A sum of squares for the transverse-field Ising model on an open chain of six sites

Each site has a spin ½ with Pauli matrices X, Y, Z, and a string is a product of these. Enclose the lowest eigenvalue E₀ of
  (a) H = Z₁Z₂ + 3Z₂Z₃ + Z₃Z₄ + 3Z₄Z₅ + Z₅Z₆ − 2X₁ − 2X₂ − 2X₃ − 2X₄ − 2X₅ − 2X₆
  (b) H = Z₁Z₂ + Z₂Z₃ − Z₃Z₄ + Z₄Z₅ + Z₅Z₆ − X₁ − 2X₂ − 2X₃ − 2X₄ − 2X₅ − X₆

Bounds are rounded outwards (lower ones down, upper ones up). Unless stated otherwise, percentages come from the rounded numbers as printed.

(a) Giving each term its own lowest eigenvalue, E₀ ≥ −21. The aim is to write the energy as a constant plus squares A†A, whose means cannot be negative. H is unchanged by the site permutation (1 6)(2 5)(3 4). Average the ground state over the group that this generates, and write ≃ between operators that then have equal means. Then H ≃ 2Z₁Z₂ + 6Z₂Z₃ + Z₃Z₄ − 4X₁ − 4X₂ − 4X₃. In A†A, two strings with real coefficients leave a cross term only if they commute, and a relative factor i reverses that. Take
  A₁ = 5 + 2Z₅Z₆ − 4X₆ − iY₅Z₆
    A₁†A₁ = 46 + 20Z₅Z₆ − 40X₆ − 4X₅ + 8Y₅Y₆ ≃ 46 + 20Z₁Z₂ − 40X₁ − 4X₂ + 8Y₁Y₂
  A₂ = 10 − Z₃Z₄ + 2Z₄Z₅ − 12X₅ + 6iZ₄Y₅ + 2iZ₅Y₆ − 2Z₃Z₅
    A₂†A₂ = 293 − 28Z₃Z₄ + 188Z₄Z₅ − 216X₅ − 44Z₃Z₅ − 48Y₅Y₆ ≃ 293 − 28Z₃Z₄ + 188Z₂Z₃ − 216X₂ − 44Z₂Z₄ − 48Y₁Y₂
  A₃ = 4 + 2Z₂Z₃ + Z₃Z₄ − 3X₃
    A₃² = 30 + 16Z₂Z₃ + 8Z₃Z₄ − 24X₃ + 4Z₂Z₄
Let W = 6A₁†A₁ + A₂†A₂ + 10A₃², and compare it with the energy term by term:
operator | coefficient in W | in 60H
Z₁Z₂ | 6·20 = 120 | 120
Z₂Z₃ | 188 + 10·16 = 348 | 360
Z₃Z₄ | −28 + 10·8 = 52 | 60
X₁ | 6·(−40) = −240 | −240
X₂ | 6·(−4) − 216 = −240 | −240
X₃ | 10·(−24) = −240 | −240
Y₁Y₂ | 6·8 − 48 = 0 | 0
Z₂Z₄ | −44 + 10·4 = −4 | 0
1 | 6·46 + 293 + 10·30 = 869 | 0
So 60H ≃ W − 869 + 12Z₂Z₃ + 8Z₃Z₄ + 4Z₂Z₄. As ⟨W⟩ ≥ 0 and no string's mean exceeds 1 in size, E₀ ≥ (−869 − 12 − 8 − 4)/60 = −893/60 ≥ −14.8834.

For an upper bound, take these blocks side by side (unnormalized, with Z = 1 on ↑):
  3|↑↑↑⟩ + 5|↑↑↓⟩ + 7|↑↓↑⟩ + 3|↑↓↓⟩ + 3|↓↑↑⟩ + 7|↓↑↓⟩ + 5|↓↓↑⟩ + 3|↓↓↓⟩ on sites 1, 2 and 3, with ⟨X₁⟩ = 22/23, ⟨X₂⟩ = ⟨X₃⟩ = 18/23, ⟨Z₃⟩ = 0, ⟨Z₁Z₂⟩ = −6/23, ⟨Z₂Z₃⟩ = −14/23
  3|↑↑↑⟩ + 3|↑↑↓⟩ + 7|↑↓↑⟩ + 5|↑↓↓⟩ + 5|↓↑↑⟩ + 7|↓↑↓⟩ + 3|↓↓↑⟩ + 3|↓↓↓⟩ on sites 4, 5 and 6, with ⟨X₄⟩ = ⟨X₅⟩ = 18/23, ⟨Z₄⟩ = 0, ⟨X₆⟩ = 22/23, ⟨Z₄Z₅⟩ = −14/23, ⟨Z₅Z₆⟩ = −6/23
A term's mean is the product of its parts' means in the blocks. This gives ⟨H⟩ = −6/23 + 3·(−14/23) + 3·(−14/23) − 6/23 − 2·(22/23) − 2·(18/23) − 2·(18/23) − 2·(18/23) − 2·(18/23) − 2·(22/23) = −328/23 ≤ −14.2608.

Hence −14.8834 ≤ E₀ ≤ −14.2608, a gap of 4.4% of the trial energy's depth below the spectrum's mean (at 0). Numerically (uncertified) E₀ ≈ −14.4887, so the lower bound has 63% of the slack. Of the unrounded lower bound's slack in the ground state, in shares rounded to add up, the squares in turn hold 12%, 5%, 21%, and the leftover terms 62%.

(b) Term by term, E₀ ≥ −15. Average as before. Then H ≃ 2Z₁Z₂ + 2Z₂Z₃ − Z₃Z₄ − 2X₁ − 4X₂ − 4X₃. Take
  A₁ = 7 + 3Z₁Z₂ − 7X₂ + Z₂Z₄
    A₁² = 108 + 42Z₁Z₂ − 98X₂ + 14Z₂Z₄ + 6Z₁Z₄
  A₂ = 5 − Z₃Z₄ + 2Z₄Z₅ − 4X₄
    A₂² = 46 − 10Z₃Z₄ + 20Z₄Z₅ − 40X₄ − 4Z₃Z₅ ≃ 46 − 10Z₃Z₄ + 20Z₂Z₃ − 40X₃ − 4Z₂Z₄
  A₃ = Z₃ − 3Z₅ − 9Z₆ + 9iY₆
    A₃†A₃ = 172 − 6Z₃Z₅ − 18Z₃Z₆ + 54Z₅Z₆ − 162X₆ ≃ 172 − 6Z₂Z₄ − 18Z₁Z₄ + 54Z₁Z₂ − 162X₁
Let W = 3A₁² + 9A₂² + A₃†A₃:
operator | in W | in 90H
Z₁Z₂ | 3·42 + 54 = 180 | 180
Z₂Z₃ | 9·20 = 180 | 180
Z₃Z₄ | 9·(−10) = −90 | −90
X₁ | −162 | −180
X₂ | 3·(−98) = −294 | −360
X₃ | 9·(−40) = −360 | −360
Z₂Z₄ | 3·14 + 9·(−4) − 6 = 0 | 0
Z₁Z₄ | 3·6 − 18 = 0 | 0
1 | 3·108 + 9·46 + 172 = 910 | 0
So 90H ≃ W − 910 − 18X₁ − 66X₂. Thus E₀ ≥ (−910 − 18 − 66)/90 = −497/45 ≥ −11.0445.

For an upper bound, take these blocks side by side:
  4|↑↑↑⟩ + 5|↑↑↓⟩ + 7|↑↓↑⟩ + 5|↑↓↓⟩ + 5|↓↑↑⟩ + 7|↓↑↓⟩ + 5|↓↓↑⟩ + 4|↓↓↓⟩ on sites 1, 2 and 3, with ⟨X₁⟩ = ⟨X₃⟩ = 22/23, ⟨X₂⟩ = 106/115, ⟨Z₃⟩ = 0, ⟨Z₁Z₂⟩ = ⟨Z₂Z₃⟩ = −33/115
  4|↑↑↑⟩ + 5|↑↑↓⟩ + 7|↑↓↑⟩ + 5|↑↓↓⟩ + 5|↓↑↑⟩ + 7|↓↑↓⟩ + 5|↓↓↑⟩ + 4|↓↓↓⟩ on sites 4, 5 and 6, with ⟨X₄⟩ = ⟨X₆⟩ = 22/23, ⟨Z₄⟩ = 0, ⟨X₅⟩ = 106/115, ⟨Z₄Z₅⟩ = ⟨Z₅Z₆⟩ = −33/115
This gives ⟨H⟩ = −33/115 − 33/115 − 33/115 − 33/115 − 22/23 − 2·(106/115) − 2·(22/23) − 2·(22/23) − 2·(106/115) − 22/23 = −1216/115 ≤ −10.5739.

Hence −11.0445 ≤ E₀ ≤ −10.5739, a gap of 4.5% of the trial energy's depth below the spectrum's mean (at 0). Numerically E₀ ≈ −10.7177, so the lower bound has 69% of the slack. The squares hold 35%, 38%, 4%, and the leftover terms 23%.